The mixture A₂₀B₃ in a three-dimensional trap, with Gaussian forces

20 bosons A of mass 3 and three bosons B of mass 1 move in ℝ³, each with p²/2m + ½mx² (ħ = ω = 1). A pair at distance r has V = 0.2 exp(−r²) for AA, V = 0.1 exp(−r²) for AB and V = 0.1 exp(−r²) for BB. E is the ground-state energy.

Bounds, including those on the pairs' levels, are rounded outwards (lower ones down, upper ones up). The gap and its percentage come from the printed numbers.

The total mass is 60 + 3 = 63. Post's identity makes H − 3/2 a sum of pair terms ½wp² + ½kr² + V, with k = mm′/63 and w = (m + m′)²/(63mm′). Bazley's projection certifies their levels.
pair | number | k | w | √(wk) | first order | level ≥
AA | 190 | 1/7 | 4/63 | 0.09524 | 0.1429 + 0.0930 | 0.2230
AB | 60 | 1/21 | 16/189 | 0.06349 | 0.0952 + 0.0281 | 0.1196
BB | 3 | 1/63 | 4/63 | 0.03175 | 0.0476 + 0.0192 | 0.0621
So E ≥ 1.5 + 190 × 0.2230 + 60 × 0.1196 + 3 × 0.0621 = 51.2323.

The internal kinetic energy of A₂₀ and B₃ can be reshared, since any normalized mix of pᵢ − P/N, pⱼ − P′/N′ and two species' relative momentum is conjugate to r, with P and P′ their total momenta. A share s from N bosons of total mass M gives like pairs w = 4s/M, and n unlike pairs √w = Σ√(s(N − 1)²/Mn) + √((M + M′)²/63MM′n). A gives 0.936 (was 20/21) to AA and 0.064 (was 1/21) to AB; B gives 0.958 (was 20/21) to AB and 0.042 (was 1/21) to BB (0.31 s to optimize).
pair | w, rounded down | √(wk) | first order | level ≥
AA | 0.936 × 1/15 ≥ 0.062400 | 0.09442 | 0.1416 + 0.0934 | 0.2221
AB | [√(0.064 × 361/3600) + √(0.958 × 1/45) + √(7/1200)]² ≥ 0.091442 | 0.06599 | 0.0990 + 0.0271 | 0.1226
BB | 0.042 × 4/3 ≥ 0.056000 | 0.02981 | 0.0447 + 0.0205 | 0.0599
Now E ≥ 1.5 + 190 × 0.2221 + 60 × 0.1226 + 3 × 0.0599 = 51.2347.

From above take exp(−½Σar²), with a = 0.099 for AA, 0.039 for AB and 0.011 for BB. A pair has ⟨r²⟩ = (3/2)R and ⟨exp(−r²)⟩ = (1 + R)^(−3/2), where R is its resistance in a network of conductances a. Modes within A have stiffness 20 × 0.099 + 3 × 0.039 = 2.097 and within B have stiffness 20 × 0.039 + 3 × 0.011 = 0.813. Energies are rounded up.
pair | R | (3/4)a(1/m + 1/m′) | (3/4)kR | ⟨V⟩ | all such pairs
AA | 2/2.097 ≈ 0.9537 | 0.04950 | 0.10219 | 0.07324 | 42.73670
AB | (19/20)/2.097 + (2/3)/0.813 + 1/2.340 ≈ 1.7004 | 0.03900 | 0.06073 | 0.02254 | 7.33620
BB | 2/0.813 ≈ 2.460 | 0.01650 | 0.02929 | 0.01554 | 0.18399
With the centre of mass, E ≤ 51.7569.

So 51.2347 ≤ E ≤ 51.7569. The gap 0.5222 is 3.4% of the trial state's Σ|⟨V⟩| = 15.3, and resharing gained little. Gaussians of the unrounded widths overshoot the reshared levels by totals of 0.4559 for AA, 0.0602 for AB and 0.0060 for BB, leaving 0.0001 for the trial state's extra kinetic energy and rounding.

Changing only AB gives:
V for AB | A's share to AB | Post | reshared | upper
−0.1 exp(−r²) | 0.139 | 47.848 | 48.161 | 48.677
0.05 exp(−r²) | 0.076 | 50.554 | 50.587 | 51.062
0.2 exp(−r²) | 0.051 | 52.312 | 52.309 | 53.008